A moment bootstrap for the spinless model with two repulsions on the two-leg ladder at n = 3/8

Spinless fermions move on an infinite one-dimensional lattice with sites A and B in each cell. Each cell's bonds, with the far end's cell offset in brackets, are of three types:
  α (legs): A–A(1), B–B(1), with t = 1, V = 1
  β (rungs): A–B, with t = 1, V = 1
  γ (farther pairs): A–B(1), B–A(1), with t = 0, V = 0.25
Each site has five bonds.

  H = Σ_bonds [−t T_ij + V n_i n_j],

with T_ij = c†_i c_j + h.c. and n_i = c†_i c_i. There are n = 3/8 fermions per site, or 3/4 per cell, and e is the ground-state energy per site. Which families of operators raise the lower bound on e most?

Bounds on e are rounded outwards (lower ones down, upper ones up), and a tiny safety margin can shift even round values. Gaps and percentages come from the rounded bounds.

For any operators O_a, the matrix ⟨O_a† O_b⟩ is positive semidefinite. The expectation values (moments) of a ground state averaged over the symmetries of H obey this. So the least energy of all symmetric moments that do, and that have the given density, is a lower bound, which a sum of squares certifies. Sites are named by position, so B1 is site B of cell 1. The equation of motion
  [c(A1), H] = −[c(A0) + c(B1) + c(A2)] + [n(A0) + n(B1) + n(A2)] c(A1) + 0.25 [n(B0) + n(B2)] c(A1)
suggests which O to try.

Positive density matrices on single bonds, kept throughout, give e ≥ −1.1251. At that optimum the amplitudes g = ⟨c†_i c_j⟩ around a site have Σg² = 3 × 0.375² + 2 × 0.000² ≈ 0.422, above Pauli's limit ⟨n⟩(1 − ⟨n⟩) = 0.375 × 0.625 ≈ 0.234. Operators are taken from windows: those of radius 0 to 7, counted in bonds, around the sites A0 B1 hold 2, 8, 12, 16, 20, 24, 28 and 32 sites. Taking as O every c_i and c†_i in the largest window gives −0.6798. With windows of radius 0, 1, 2, 3, 5 and 7 this bound is −1.1251, −0.7286, −0.6946, −0.6864, −0.6815 and −0.6798.

Upper bounds come from trial states. Uncorrelated sites, filled at random, have energy 63/256. A Hartree–Fock state with about equal densities on all sites gives e ≤ −0.5096. Matrix-product states of bond dimension 16, 40 and 100 give e ≤ −0.5200, −0.5223 and −0.5227. A gap is the distance from a lower bound to −0.5227, relative to the energy 63/256 + 0.5227 ≈ 0.7688 gained over the uncorrelated sites.

Each round now tries every remaining family and keeps the best. One-site operators fill the window of radius 5, and the others that of radius 4, which has 46 bonds. Here a pair i, j is a bond; l is two bonds from i; ñ_i = n_i − ½. Adjoints are included. The 6-site ρ is the density matrix of the sites A0 B0 A1 B1 A2 B2. A ground state also has ⟨[H, O]⟩ = 0, which is tried for number-conserving O of low degree whose equation needs no new moments. Each entry is the rise of the rounded lower bound, in percent of the distance 0.1571 from −0.6798 to the upper bound, and 0 stands for anything under 0.05.
family | new moments at first | round 1 | round 2 | round 3 | round 4 | round 5
{n_i, c†_i c_j} | 210 | 77.1 | 0.3 | 0 | 0.1 | kept
c_i c_j | 78 | 45.1 | 0 | 0 | 0 | 0
ñ_i c_j | 349 | 88.4 | kept | kept | kept | kept
ñ_i ñ_j | 71 | 19.9 | 0 | 0 | 0 | 0
c_i c_l | 47 | 0 | 0 | 0 | 0 | 0
ñ_i c_l | 225 | 0 | 4.1 | kept | kept | kept
6-site ρ | 138 | 74.9 | 1.7 | 0.2 | kept | kept
⟨[H, O]⟩ = 0 | 0 | no equations | no equations | no equations | 0.1 | 0.3
Once ñ_i c_j is in, the gain from ñ_i c_l grows from 0% to 4.1%. Most of what {n_i, c†_i c_j} offered in round 1 is also supplied by ñ_i c_j. Most of what 6-site ρ offered in round 1 is also supplied by ñ_i c_j.

In the ladder each row adds to those above it. The last columns are some uncertified means at one optimum. Sums and limits use their unrounded values.
added | moments | largest matrix | seconds for this solve alone | lower bound | gap | T_ij on α | n_i n_j on α | T_ij on β | n_i n_j on β | n_i n_j on γ | Σg² | Pauli's limit
bonds only | 7 | 2 | <0.1 | −1.1251 | 78% | 0.750 | 0.000 | 0.750 | 0.000 | 0.000 | 0.422 | 0.234
c_i | 35 | 32 | <0.1 | −0.6798 | 20% | 0.494 | 0.000 | 0.371 | 0.000 | 0.000 | 0.166 | 0.234
ñ_i c_j | 384 | 124 | 1 | −0.5410 | 2.4% | 0.496 | 0.041 | 0.329 | 0.082 | 0.151 | 0.157 | 0.234
ñ_i c_l | 853 | 188 | 6 | −0.5346 | 1.5% | 0.492 | 0.049 | 0.340 | 0.081 | 0.153 | 0.157 | 0.234
6-site ρ | 945 | 188 | 6 | −0.5343 | 1.5% | 0.493 | 0.049 | 0.339 | 0.081 | 0.154 | 0.158 | 0.234
{n_i, c†_i c_j} | 1121 | 188 | 8 | −0.5341 | 1.5% | 0.494 | 0.049 | 0.338 | 0.082 | 0.153 | 0.158 | 0.234
⟨[H, O]⟩ = 0 | 1121 | 188 | 7 | −0.5337 | 1.4% | 0.494 | 0.050 | 0.339 | 0.082 | 0.154 | 0.158 | 0.234
all the others at once | 1465 | 188 | 10 | −0.5337 | 1.4% | 0.494 | 0.050 | 0.339 | 0.082 | 0.154 | 0.158 | 0.234

From the bound −0.5337 after round 5, leaving out c_i costs 0.0148; ñ_i c_j costs 0.0093; ñ_i c_l costs 0.0039; 6-site ρ costs 0.0006; {n_i, c†_i c_j} costs 0.0005; ⟨[H, O]⟩ = 0 costs 0.0004.

The gap 0.0110 of the best bound splits among the terms of H by the difference of their uncertified means:
term | coefficient per site | mean in the bound | in the best trial state | part of the gap
T_ij on α bonds | −1 | 0.49431 | 0.49347 | 0.00084
n_i n_j on α bonds | 1 | 0.05047 | 0.05928 | 0.00881
T_ij on β bonds | −0.5 | 0.33891 | 0.34114 | −0.00112
n_i n_j on β bonds | 0.5 | 0.08236 | 0.08955 | 0.00360
n_i n_j on γ bonds | 0.25 | 0.15399 | 0.14910 | −0.00122
These approximate parts add up to 0.01091.

Result: −0.5337 ≤ e ≤ −0.5227, a gap of 1.4%. The best mean-field energy found, −0.5096, is too high by 0.0131 to 0.0241.